Bose–Hubbard model on the triangular bilayer at filling 3/4

Each site of the infinite triangular bilayer (one layer directly above the other) holds any number of bosons, n = b†b. A site has 6 in-plane bonds and 1 interlayer bond.
H = −Σ_in-plane K_ij − 2 Σ_interlayer K_ij + Σ u_i, with K_ij = b_i†b_j + h.c. and u = 20n(n − 1).
Bound e, the lowest energy per site at mean density ⟨n⟩ = 3/4.

Bounds and percentage ranges are rounded outwards (lower ends down, upper ends up), and the tail's coefficients down. Gaps and other percentages come from the printed numbers.

Anderson's bound writes H as a sum of overlapping cluster Hamiltonians h, each at least its lowest level. A chemical potential handles the density: replacing u by v = u − 2.4n shifts e by −1.8. Each h conserves N = Σ n, so small N can be diagonalized (levels at or near the minimum are rounded down, to certified floors). For the tail of large N, h is bounded by a sum of one-site floors, since ±K_ij ≤ n_i + n_j.
An in-plane bond has h = −K₁₂ + (1/8)(v₁ + v₂). On |1, 1⟩, |2, 0⟩ (symmetrized) it is [−0.6, −2; −2, 4.4]. For N = 0…2 the lowest levels are 0, −1.3, −1.3016. For whole n the floor is 2.5n² − 3.8n ≥ 3n − 4.3 on each end, so h ≥ 3N − 8.6, which is at least 0.4 from N = 3 on.
An interlayer bond has 2 times the h of an in-plane bond.
So e ≥ 1.8 + 3 × (−1.3016) + 1/2 × (−2.6032) ≥ −3.407.

For the star of bonds around a site, let h be 0.52u − 1.61n at the centre, plus the mean of 0.35u − 0.43n − 3K over its 6 in-plane neighbours, plus 0.13u − 0.24n − K for its interlayer neighbour. For N = 0…11 the lowest levels are 0, −2.619, −3.386, −3.871, −4.181, −4.342, −4.3509, −4.174, −3.69, −2.133, −0.288, 1.779. For whole n the floor is 10.4n² − 16.01n ≥ 2n − 7.61 on the centre, (7/6)n² − 1.7384n ≥ 2n − 2.8102 on each of 6 tips and 2.6n² − 3.84n ≥ 2n − 3.24 on one tip, so h ≥ 2N − 27.7112, which is at least −3.7112 from N = 12 on. The stars add up to H with u replaced by u − 2.28n, so e ≥ 1.71 − 4.3509 ≥ −2.641.

Trial states bound e from above. The best Gutzwiller product of one-site states that was found has probabilities P(0), P(1), … ≈ 0.272, 0.707, 0.021, <0.001, … with |⟨b⟩| = 0.61. From its unrounded amplitudes, on-site energy 0.871 and hopping −3.025 give e ≤ −2.154. Products of clusters of 2 sites, holding all the interlayer bonds, give −2.214. Those of 4 sites, holding 1/6 of the in-plane bonds and all the interlayer bonds, give −2.230.

In the table, a cluster's bonds first have equal weights within a class, each with its share of its ends. Then each u, n and bond gets its own weight. The chemical potential is optimized for every entry. Sectors up to the listed N (lower for a row's smaller clusters) are certified one by one, on symmetric states, which hold the lowest level by Perron–Frobenius. A star's rim is the bonds among its tips. Gaps from the reweighted bounds to −2.230 are relative to T = 3.09, the size of the hopping energy in the cluster product.
clusters | sites | N ≤ | states in the largest sector | e ≥ (equal) | e ≥ (reweighted) | gap | seconds
bonds | 2, 2 | 24 | 13 | −3.404 | −3.404 | 38% | 0.1
triangles + interlayer bonds | 3, 2 | 6 | 7 | −3.335 | −3.189 | 31% | 0.07
two triangles on one bond + interlayer bonds | 4, 2 | 7 | 40 | −3.147 | −3.135 | 29% | 0.1
stars | 8 | 12 | 794 | −2.644 | −2.641 | 13% | 0.4
stars with their rims | 8 | 12 | 4852 | −2.715 | −2.640 | 13% | 0.9

Once averaged over the lattice's symmetries, a state has the same ⟨n⟩, ⟨u⟩ and ⟨K⟩ throughout each class, and reweighting exploits that. The optimum of the equally weighted stars with their rims has these uncertified averages:
part | averages | its best share of the class's u or K
α: 1 site of degree 7 | ⟨n⟩ = 0.75, ⟨u⟩ = 0.92 | 0.51
β: 6 sites of degree 3 | ⟨n⟩ = 0.75, ⟨u⟩ = 0.87 | 0.37
γ: 1 site of degree 1 | ⟨n⟩ = 0.78, ⟨u⟩ = 0.99 | 0.12
6 in-plane bonds α–β | ⟨K⟩ = 0.82 | 0.95
1 interlayer bond α–γ | ⟨K⟩ = 1.00 | 1.00
6 in-plane bonds β–β | ⟨K⟩ = 0.92 | 0.05
After reweighting, ⟨u⟩ = 0.85 on sites, ⟨K⟩ = 0.86 on in-plane bonds and ⟨K⟩ = 0.93 on interlayer bonds. Leaving the weights of n, of u or of the bonds unoptimized gives −2.655, −2.690 or −2.713. With all weights free, also making equivalent sites agree on every P(n) up to n = 4 adds nothing visible. At the reweighted optimum (−2.640) the 8-site cluster has N = 6, and P(n) ≈ 0.271, 0.708, 0.021, <0.001, … on a site of degree 7, against 0.272, 0.707, 0.021, <0.001, … in the cluster product. Thus −2.640 ≤ e ≤ −2.230, and the Gutzwiller bound is too high by 2.4% to 16% of T.

With the hopping scaled by s, using reweighted stars with their rims:
s | e ≥ | Gutzwiller e ≤ | its largest |⟨b⟩|
1/4 | −0.494 | −0.405 | 0.47
1/2 | −1.102 | −0.885 | 0.51
3/4 | −1.818 | −1.461 | 0.56
5/4 | −3.563 | −2.973 | 0.66
3/2 | −4.579 | −3.910 | 0.70
2 | −6.835 | −6.053 | 0.76
As e is concave in s, the true hopping energy at s = 1 is at least (−6.835 + 2.23)/1 = −4.605 and at most (−2.23 + 0.494)/0.75 < −2.314.